A particle in a polyomino of 15 squares

A B C · ·
D E F · ·
G H I J K
L M N O ·

A to O are unit squares. Bound the lowest eigenvalue λ of the continuum −∇² in the lettered region, with ψ = 0 on its walls. Where is the coarse lower bound's slack?

Bounds are rounded outwards (lower ones down, upper ones up). Gaps come from the printed bounds.

Enlarging the region lowers λ, so the enclosing 5×4 box gives λ ≥ π²(1/25 + 1/16) ≥ 1.011. Rounding it into a disc of the same area 15 also lowers it (Faber–Krahn), so λ ≥ 2.4048²π/15 ≥ 1.211. Along a wall-to-wall chord of length ℓ, the kinetic energy is at least π²/ℓ² per unit probability. Summed over the axis-parallel chords through a point, 1/ℓ² is 1/25 + 1/16 = 41/400 in G, H and I; 1/16 + 1/16 = 1/8 in L, M and N; 1/16 + 1/9 = 25/144 in A, B, C, D, E and F; 1/25 + 1/4 = 29/100 in J; 1/16 + 1/4 = 5/16 in O; 1/25 + 1 = 26/25 in K. So λ ≥ 41π²/400 ≥ 1.011.

The inscribed 3×4 rectangle ABCDEFGHILMN gives λ ≤ 25π²/144 ≤ 1.714. A better trial state mixes the normalized ground states of two rectangles, each extended by zero: u₁ on ABCDEFGHILMN (3×4, level 1.714) and u₂ on GHIJLMNO (4×2, level 3.085). Where they overlap, (∫uᵢuⱼ, ∫∇uᵢ·∇uⱼ) is (0.534, 0.660) for u₁u₂. These are rounded to the safe side, and ψ = 5u₁ + u₂ has ∫ψ² ≥ 31.34 and ∫|∇ψ|² ≤ 52.535, so λ ≤ 1.677.

Hersch's method gives each shared edge its own number p, and adds p∫ψ² over that edge to the energy on one side and −p∫ψ² on the other, which changes nothing in total. Each square then separates into intervals with these Robin coefficients at their ends (∞ at walls), and λ is at least the lowest square's level. The table gives each interval's two coefficients and its ground state, with rounded constants and coordinates measured within the square, and adds up the exact levels, each rounded down.

square | x ends: ground state | y ends: ground state | level ≥
A | (∞, −0.64): sin(1.00x) | (−0.81, ∞): sin(0.741(1−y)) | 1.005 + 0.548 = 1.553
B | (0.64, 0.59): cos(1.06x − 0.55) | (−0.85, ∞): sin(0.661(1−y)) | 1.113 + 0.436 = 1.549
C | (−0.59, ∞): sin(1.06(1−x)) | (−0.86, ∞): sin(0.639(1−y)) | 1.133 + 0.408 = 1.541
D | (∞, −0.66): sin(0.976x) | (−0.04, 0.81): cos(0.763y + 0.052) | 0.953 + 0.582 = 1.535
E | (0.66, 0.43): cos(0.994x − 0.59) | (−0.09, 0.85): cos(0.736y + 0.12) | 0.988 + 0.541 = 1.529
F | (−0.43, ∞): sin(1.24(1−x)) | (−0.46, 0.86): sin(0.0623(1−y) + 0.072) | 1.527 + 0.003 = 1.530
G | (∞, −0.68): sin(0.949x) | (0.76, 0.04): cos(0.806y − 0.76) | 0.900 + 0.649 = 1.549
H | (0.68, 0.27): cos(0.921x − 0.64) | (0.72, 0.09): cos(0.826y − 0.72) | 0.848 + 0.681 = 1.529
I | (−0.27, 1.5): sin(0.760(1−x) + 0.47) | (0.59, 0.46): cos(0.980y − 0.54) | 0.578 + 0.961 = 1.539
J | (−1.5, 2.9): sinh(1.45(1−x) + 0.55) | (0.66, ∞): sin(1.90(1−y)) | −2.089 + 3.626 = 1.537
K | (−2.9, ∞): sinh(2.88(1−x)) | (∞, ∞): sin(πy) | −8.306 + 9.869 = 1.563
L | (∞, −0.7): sin(0.921x) | (∞, −0.76): sin(0.828y) | 0.847 + 0.686 = 1.533
M | (0.7, 0.16): cos(0.864x − 0.68) | (∞, −0.72): sin(0.891y) | 0.746 + 0.794 = 1.540
N | (−0.16, 0.79): cos(0.644x + 0.24) | (∞, −0.59): sin(1.06y) | 0.414 + 1.133 = 1.547
O | (−0.79, ∞): sin(0.777(1−x)) | (∞, −0.66): sin(0.976y) | 0.604 + 0.953 = 1.557

Hence λ ≥ 1.529, set by E and H. Subdividing tightens this. Each row below uses the optimal p on its grid for the lower bound, and Rayleigh–Ritz with piecewise biquadratic functions for the upper one. Graded parts grow as 1:3:5:… from both ends.

parts per side | numbers p | functions | lower | upper | gap/upper | time
1 | 21 | 43 | 1.536 | 1.585 | 3.1% | 9 ms
2 equal | 102 | 205 | 1.555 | 1.580 | 1.6% | 20 ms
4 equal | 444 | 889 | 1.566 | 1.578 | 0.76% | 50 ms
8 equal | 1848 | 3697 | 1.5722 | 1.5769 | 0.30% | 0.2 s
8 graded | 1848 | 3697 | 1.5739 | 1.5765 | 0.16% | 0.3 s
16 graded | 7536 | 15073 | 1.57569 | 1.57640 | 0.045% | 0.9 s

The certificate's 1.529 closes 87% of the gap between Faber–Krahn's 1.211 and the upper bound 1.57640.

With undivided squares, the best p makes all 15 levels equal, and their Lagrange multipliers act as probabilities. On the best trial state the 15 inequalities have a total slack of 1.57640 − 1.536 ≈ 0.040. The shares, uncertified, are:

square | multiplier | trial probability | slack
H | 23.4% | 24.2% | 1.7%
E | 20.5% | 21.0% | 1.2%
I | 14.8% | 13.3% | 70.7%
F | 8.0% | 7.8% | 10.9%
G | 6.3% | 6.8% | 0.1%
D | 5.9% | 6.3% | <0.1%
M | 5.7% | 6.0% | 0.3%
B | 4.1% | 4.3% | 0.1%
N | 4.6% | 4.2% | 2.4%
L | 1.5% | 1.6% | <0.1%
C | 1.3% | 1.4% | <0.1%
A | 1.3% | 1.3% | <0.1%
J | 1.6% | 1.1% | 11.2%
O | 1.0% | 0.7% | 1.0%
K | <0.1% | <0.1% | 0.4%